A spin glass with unequal bonds on the simple cubic lattice, repeating every 27 sites

The infinite simple cubic lattice consists of the integer points (x, y, z), with metric R² = x² + y² + z². Spins σ = ±1 have H = −Σ J σσ′, with bonds on the pairs at R² = 1. The couplings have periods (3,0,0), (0,3,0) and (0,0,3). A cell's sites are a (0,0,0), b (1,0,0), c (2,0,0), d (0,1,0), e (1,1,0), f (2,1,0), g (0,2,0), h (1,2,0), i (2,2,0), j (0,0,1), k (1,0,1), l (2,0,1), m (0,1,1), n (1,1,1), o (2,1,1), p (0,2,1), q (1,2,1), r (2,2,1), s (0,0,2), t (1,0,2), u (2,0,2), v (0,1,2), w (1,1,2), x (2,1,2), y (0,2,2), z (1,2,2), A (2,2,2). Two letters name a bond, which may cross into the next cell. Unless listed, J = 1.

Sample 1: J = −1 on bt, de, dg, en, hq, lr, no, nw, qz, rA, st, sy, vx; J = −2 on jk, jp, kl, kq, tw, uA, vy, wx; J = 2 on bc, ci, dm, ew, iA, sv; J = −3 on gy, hi, ox, vw, yz; J = 3 on ag, as, eh, gi, kn, mn, nq, su, wz.
Sample 2: J = −1 on bk, fx, gy, kl, lr, mn, mo; J = 2 on ad, ag, bh, de, df, ef, fi, hi, js, kn, lu, no, ox, qz, st, sy, yA, zA; J = −3 on mv, rA, wx, xA; J = 3 on ac, bc, be, bt, cf, cl, hz, jl, mp, nq, or, pq, pr, py, qr, tw, ux, vx, yz.
Sample 3: J = −1 on as, cf, en, gi, tw, vx; J = −2 on eh, gh, hi, jl; J = 2 on ac, ad, ag, be, bt, ew, js, mp, mv, py, st, ux, uA, wz; J = −3 on ef, gp, yz; J = 3 on bc, bh, cu, dm, jp, kq, kt, lr, mo, no, nq, nw, pr, zA.
Sample 4: J = −1 on ad, bt, cf, ci, dg, gh, gi, jl, js, kq, lo, mn, nq, py, su, sv, tz, vx, yz, yA; J = −2 on df, dm, dv, ew, fx, kt; J = 2 on ac, ag, bk, en, fi, hz, iA, or, pr, st, tu, zA; J = −3 on ef, fo, jk, kl, rA, ux; J = 3 on as, bc, cu, de, hi, hq, jm, lu, qr, qz, xA.

Bound each sample's ground-state energy per cell, E₀, over all configurations of the infinite lattice.

Per cell, E = −S + 2W, where S is the sum of the strengths |J|, and W is that sum over the broken (positive) terms. A loop with a negative product of J is frustrated: it must break a bond. If such loops are weighted so that those through each term add to at most its strength, their total weight is at most W. Those tried here repeat no letter, and loops must close in the infinite lattice.

Sample 1 has S = 123. Its shortest candidates have 4 terms (abed, abkj, agpj, bcih, bclk, bcut, benk, bhzt, ciAu, cirl, dfig, dfxv, dgpm, dgyv, efih, efxw, ghqp, giAy, hiAz, jknm, jkqp, klrq, klut, loxu, lrAu, mpyv, norq, prAy, stwv, stzy, suxv, tuAz, vwzy, wxAz), and the best weights give W ≥ 17. Breaking be, bh, cl, cu, df, ef, gp, jk, lu, qr, st, ux, vy, yA, zA in every cell would pay for these, but gives agirlj no break. Allowing up to 6 terms (348 candidates) gives 19.
The certificate puts weight 2 on vwzy; 1 on agpj, abed, bhzt, bclk, ciAu, dfig, efxw, giAy, jknm, jkqp, klut, norq, stwv, suxv, wxAz, cfolri, prAusy. So E₀ ≥ −123 + 2·19 = −85.
Setting σ = −1 only on b, c, e, f, g, h, l, o, r, u, w, z, A, and reversing all spins with each step of (3,0,0) or (0,3,0), breaks ab, bh, bk, fi, fx, gp, ir, iA, jk, qr, rA, st, tu, ux, vy, xA, so W = 19 and E₀ = −85. The shortest loops proved 89% of W.

Sample 2 has S = 145. Its shortest candidates have 4 terms (abkj, agys, benk, bhqk, cfxu, cirl, denm, dfom, dfxv, dgyv, ghzy, giAy, jknm, jlom, jlrp, jmvs, klon, klut, mnqp, morp, mpyv, noxw, prAy, qrAz, tuxw, vxAy), and the best weights give W ≥ 14. Breaking bk, fx, gy, kl, lr, mn, mo, nw, rA, sv, tu, vy in every cell would pay for these, but gives advmjs no break. Allowing up to 6 terms (284 candidates) gives 18.
The certificate puts weight 2 on qrAz; 1 on abkj, cirl, denm, ghzy, jmvs, klon, morp, noxw, prAy, tuxw, vxAy, acfxus, cfiAxu, dfewxv, mpyzwv, mproxv. So E₀ ≥ −145 + 2·18 = −109.
Setting σ = +1 only on v, x breaks bk, dv, gy, kl, lr, mn, mo, ox, rA, sv, ux, vw, vy, so W = 18 and E₀ = −109. The shortest loops proved 78% of W.

Sample 3 has S = 133. Its shortest candidates have 4 terms (abhg, abts, acfd, acig, aclj, acus, advs, agpj, agys, bcih, benk, bewt, cfol, cfxu, denm, dfig, dfxv, dgpm, efih, efxw, ehzw, giAy, hiAz, hirq, jlom, jlrp, jlus, knwt, moxv, pqzy, stwv, stzy, suxv, tuxw, vwzy, vxAy), and the best weights give W ≥ 18. Breaking ab, aj, as, cf, dg, en, fx, gi, hi, hz, jl, pq, sy, tw, vx, vy in every cell would pay for these, but gives admjpg no break. Allowing up to 6 terms (314 candidates) gives 20.
The certificate puts weight 2 on jlrp; 1 on advs, agpj, abhg, acfd, benk, bcih, dgpm, ehzw, efxw, giAy, hirq, moxv, pqzy, stzy, vwzy, bclofe, dehgpm, jktwnm. So E₀ ≥ −133 + 2·20 = −93.
Setting σ = +1 only on e, g breaks ag, as, be, cf, de, dg, ew, gy, hi, jl, tw, vx, yz, so W = 20 and E₀ = −93. The shortest loops proved 90% of W.

Sample 4 has S = 133. Its shortest candidates have 4 terms (abed, abhg, abkj, abts, acfd, aclj, acus, advs, bcih, bclk, bcut, bhqk, cfol, cfxu, ciAu, cirl, dfig, dfom, efih, efxw, ehqn, ehzw, fiAx, firo, ghqp, girp, jkts, jlrp, jlus, knwt, kqzt, lrAu, mnwv, moxv, mpyv, norq, nqzw, orAx, prAy, qrAz, stwv, tuAz, tuxw, vwzy), and the best weights give W ≥ 108/5. Allowing up to 6 terms (340 candidates) gives 23.
The certificate puts weight 3/2 on qrAz; 1 on abkj, acus, bclk, bcut, bcih, dfom, efxw, ghqp, jlrp, norq; 1/2 on advs, acfd, cfxu, dfig, ehzw, efih, firo, fiAx, jkts, knwt, kqzt, mpyv, mnwv, orAx, prAy, stwv, tuAz, acuAys, dgirpm, dewzyv, hiArqz, jkluts, kqzyst. So E₀ ≥ −133 + 2·23 = −87.
Setting σ = −1 only on f, g, j, l, m, t, u, v, w, y, and reversing all spins with each step of (0,3,0), breaks ad, aj, bh, cl, cu, fi, gp, jl, mo, mp, nq, nw, rA, st, tz, wx, wz, so W = 23 and E₀ = −87. The shortest loops proved 94% of W.

All this took 2 s.